Weighted clusters for the spin-1/2 Heisenberg model on a modulated square lattice, J = (0.3, 0.2, 1, −0.5)

Spins 1/2 sit on an infinite square lattice with a periodic pattern of couplings. Its 2D cell has four sites (A1 to A4), and A2(−1,0) is A2 shifted by (−1,0) cells. Each cell's eight bonds form four symmetry classes:
class 1, J₁ = 0.3: A1–A2, A3–A4 (making dimers)
class 2, J₂ = 0.2: A1–A2(−1,0), A3–A4(1,0) (making dimers)
class 3, J₃ = 1: A1–A3(−1,−1), A2–A4(0,−1) (making dimers)
class 4, J₄ = −0.5: A1–A4, A2–A3 (making dimers)
H = Σ J Sᵢ·Sⱼ counts each bond once, with ħ = 1. Bound the ground-state energy per site, e.

Bounds are rounded outwards (lower ones down, upper ones up). Unless stated otherwise, gaps and percentages come from the printed numbers.

Let c₁, c₂, c₃, c₄ be the means of ⟨S·S⟩ over each class. Then e = 0.15 c₁ + 0.1 c₂ + 0.5 c₃ − 0.25 c₄. Adding angular momenta shows c₃ ≥ −3/4 on a bond, −c₄ ≥ −1/4 on a bond, c₁ + c₃ ≥ −1 on a two-arm star (A1, A2, A3(−1,−1)) and c₂ + c₃ ≥ −1 on a two-arm star (A1, A2(−1,0), A3(−1,−1)). Multiplying by 0.25, 0.25, 0.15 and 0.1 and summing gives e ≥ −0.5000.

Any state bounds e from above. These repeat a unit along the given cell vectors, perhaps with commuting or disjoint gates on top, so that interval arithmetic can evaluate them on the infinite lattice.
optimized unit | repeated by | e ≤
four unentangled spins | (1,0) (0,1) | −0.25 + 10⁻⁶
four spins with 8 commuting gates exp(−iθSᶻSᶻ), one a bond, in local axes | (1,0) (0,1) | −0.3754
one 16-site cluster | (2,2) (1,−1) | −0.3864
one 12-site cluster joined by two 4-site gates | (2,1) (1,−1) | −0.3910

For Anderson's cluster bound, spread one cell's total couplings, 0.6 for c₁, 0.4 for c₂, 2 for c₃ and −1 for c₄, over the matching terms in a cluster, to make an operator W. Averaged over its symmetry copies, ⟨W⟩ = 4e in the ground state, so e ≥ λ/4 for its lowest eigenvalue λ. The weights can be tuned, and other terms added with weights that cancel over equivalent places, since neither changes that average. These are six of 50 clusters tried with tuned weights, each the best trade-off of bound and simplicity in its size range, except V, picked as a weaker contrast:
I, A1 with its four neighbours and two further sites: A1, A2(−1,0), A2, A3(−1,−1), A4, A4(−1,−1), A4(0,−1)
II, A1 with its four neighbours and four further sites: A1, A2(−1,0), A2, A3(−1,−1), A4, A3(−1,0), A3, A4(−1,−1), A2(0,1)
III, A1 with its four neighbours and six further sites: A1, A2(−1,0), A2, A3(−1,−1), A4, A3(−1,0), A3, A4(−1,−1), A4(0,−1), A2(−1,−1), A2(0,1)
IV, A1 with its four neighbours and seven further sites: A1, A2(−1,0), A2, A3(−1,−1), A4, A3(−1,0), A3, A4(−1,−1), A4(0,−1), A1(1,0), A2(−1,−1), A2(0,1)
V, a square with its eight neighbours: A1, A4, A3(−1,0), A2(−1,0), A1(0,1), A2(0,1), A3(−1,−1), A4(−1,−1), A2, A3, A1(−1,0), A4(−1,0)
VI, a square with its eight neighbours and four further sites: A1, A2, A3, A4, A1(1,0), A2(−1,0), A3(−1,0), A4(1,0), A2(0,1), A4(0,−1), A1(1,1), A3(−1,−1), A1(0,1), A3(0,−1), A2(1,1), A4(−1,−1)

The table has certified lower bounds on e, with the number of free weights in brackets. The gap is from a row's best bound to the best trial state's energy, relative to that energy's magnitude, 0.3910.
cluster | sites | bonds by class | equal weights | tuned weights | added pair terms | added four-site terms | gap | seconds
I | 7 | 2+2+3+1 | −0.4315 | −0.4159 (4) | −0.4159 (8) | −0.4159 (26) | 6.4% | <0.1
II | 9 | 3+2+3+3 | −0.4249 | −0.4111 (7) | −0.4095 (20) | −0.4095 (140) | 4.7% | 1
III | 11 | 3+3+4+4 | −0.4146 | −0.4068 (10) | −0.4047 (33) | not run | 3.5% | 1
IV | 12 | 3+4+4+4 | −0.4148 | −0.4068 (11) | −0.4035 (41) | not run | 3.2% | 1
V | 12 | 6+2+4+4 | −0.4267 | −0.4095 (2) | −0.4094 (3) | none free | 4.7% | 0.3
VI | 16 | 6+6+8+4 | −0.4128 | −0.4078 (4) | −0.4077 (10) | not run | 4.3% | 18
On IV, tuned weights close 34% of the gap from −0.4148 and added pair terms 14%. The 11 sites of III beat the 12 of V by 0.0047.

Number the sites of III from 1 to 11. Each row's terms share its weight evenly.
for | terms | equal weight | mean in a ground state of that W | tuned weight
c₁ | 1–3 | 0.2 | −0.170 | 0.31
c₁ | 4–8 | 0.2 | −0.171 | 0.23
c₁ | 5–7 | 0.2 | −0.226 | 0.06
c₂ | 1–2 | 2/15 | −0.163 | 0.21
c₂ | 4–9 | 2/15 | −0.164 | 0.13
c₂ | 5–6 | 2/15 | −0.175 | 0.06
c₃ | 1–4 | 0.5 | −0.642 | 1.43
c₃ | 2–8 | 0.5 | −0.688 | 0.15
c₃ | 3–9 | 0.5 | −0.689 | 0.14
c₃ | 5–11 | 0.5 | −0.667 | 0.28
c₄ | 1–5 | −0.25 | 0.105 | −0.59
c₄ | 2–6 | −0.25 | 0.142 | −0.03
c₄ | 3–7 | −0.25 | 0.141 | −0.03
c₄ | 4–10 | −0.25 | 0.153 | −0.35
Equal weights let c₃ be −0.689 on 3–9 but −0.642 on the equivalent 1–4. Tuning gives these two terms the weights 0.14 and 1.4, and both means become −0.675 in a mixture of the tuned W's lowest states. For total Sᶻ = 1/2, 3/2, 5/2, 7/2, 9/2, W's lowest levels are −1.6270, −1.6270, −1.4943, −1.3143, −0.9738, and no other sector goes below the least of them. With these rounded weights, interval Cholesky factorization proves W ≥ −1.6270, so e ≥ −0.4068.

That optimum still tells apart operators that the lattice makes equivalent. Added terms equalize the sets (a), (b) and (c) in turn, each the best of up to four tried, using eight of the 23 further free weights.
set | added terms | mean just before its turn | weight
(a) | S·S on 2–10 | 0.148 | 0.06
(a) | S·S on 3–11 | 0.098 | −0.02
(a) | S·S on 4–7 | 0.079 | −0.08
(a) | S·S on 5–9 | 0.097 | 0.04
(b) | S·S on 2–11 | 0.104 | −0.02
(b) | S·S on 3–10 | 0.133 | 0.06
(b) | S·S on 4–6 | 0.080 | −0.08
(b) | S·S on 5–8 | 0.104 | 0.04
(c) | S·S on 2–3 | 0.139 | −0.03
(c) | S·S on 6–7 | 0.250 | 0.02
(c) | S·S on 8–9 | 0.139 | 0.01
The 14 earlier weights are now 0.26, 0.3, 0.04, 0.16, 0.2, 0.04, 1.6, 0.1, 0.09, 0.21, −0.52, −0.02, −0.02, −0.44. With this rounding, W ≥ −1.6196, so e ≥ −0.4049, a gain of 0.0019. With unrounded weights, the three steps bring 46%, 28% and 26% of the gain. The table's −0.4047 comes from a separate certificate, with all 33 free weights tuned to seven decimals.

The best lower bound is the table's entry for IV with added pair terms, whose certificate isn't printed. So −0.4035 ≤ e ≤ −0.3910, which is 0.1410 to 0.1535 below the unentangled state's −0.25. Quantum Monte Carlo on 896 sites at temperature 1/40 gives an uncertified −0.3994 ± 0.0001, 33% of the way from the lower bound to the upper.
uncertified mean | optimum of cluster IV | best trial state | difference × coefficient in e
c₁ | −0.1461 | −0.1054 | 0.0061
c₂ | −0.1395 | −0.1044 | 0.0035
c₃ | −0.6802 | −0.7180 | −0.0189
c₄ | 0.1102 | 0.0234 | 0.0217
The last column adds up to 0.0124, which differs from cluster IV's gap of 0.0125 owing to rounding.

Retuning cluster IV, without added terms, at other values of J₂ gives these bounds, beside its uncertified means:
J₂ | e ≥ | c₁ | c₂ | c₃ | c₄
−0.4 | −0.3884 | 0.02 | 0.03 | −0.72 | 0.10
−0.2 | −0.3885 | −0.05 | −0.04 | −0.72 | 0.10
0 | −0.3947 | −0.10 | −0.09 | −0.70 | 0.11
0.4 | −0.4252 | −0.21 | −0.22 | −0.63 | 0.13
0.6 | −0.4504 | −0.24 | −0.29 | −0.58 | 0.15
1 | −0.5231 | −0.26 | −0.44 | −0.45 | 0.17
Used as a trial state at another J₂, the original ground state has energy e + (0.5 c₂)(J₂ − 0.2), which can't be below that row's bound. Since e ≤ −0.3910, J₂ = 0.6 gives c₂ ≥ (−0.4504 + 0.3910)/0.2 ≥ −0.297 and J₂ = −0.2 gives c₂ ≤ (−0.3885 + 0.3910)/(−0.2) ≤ −0.012.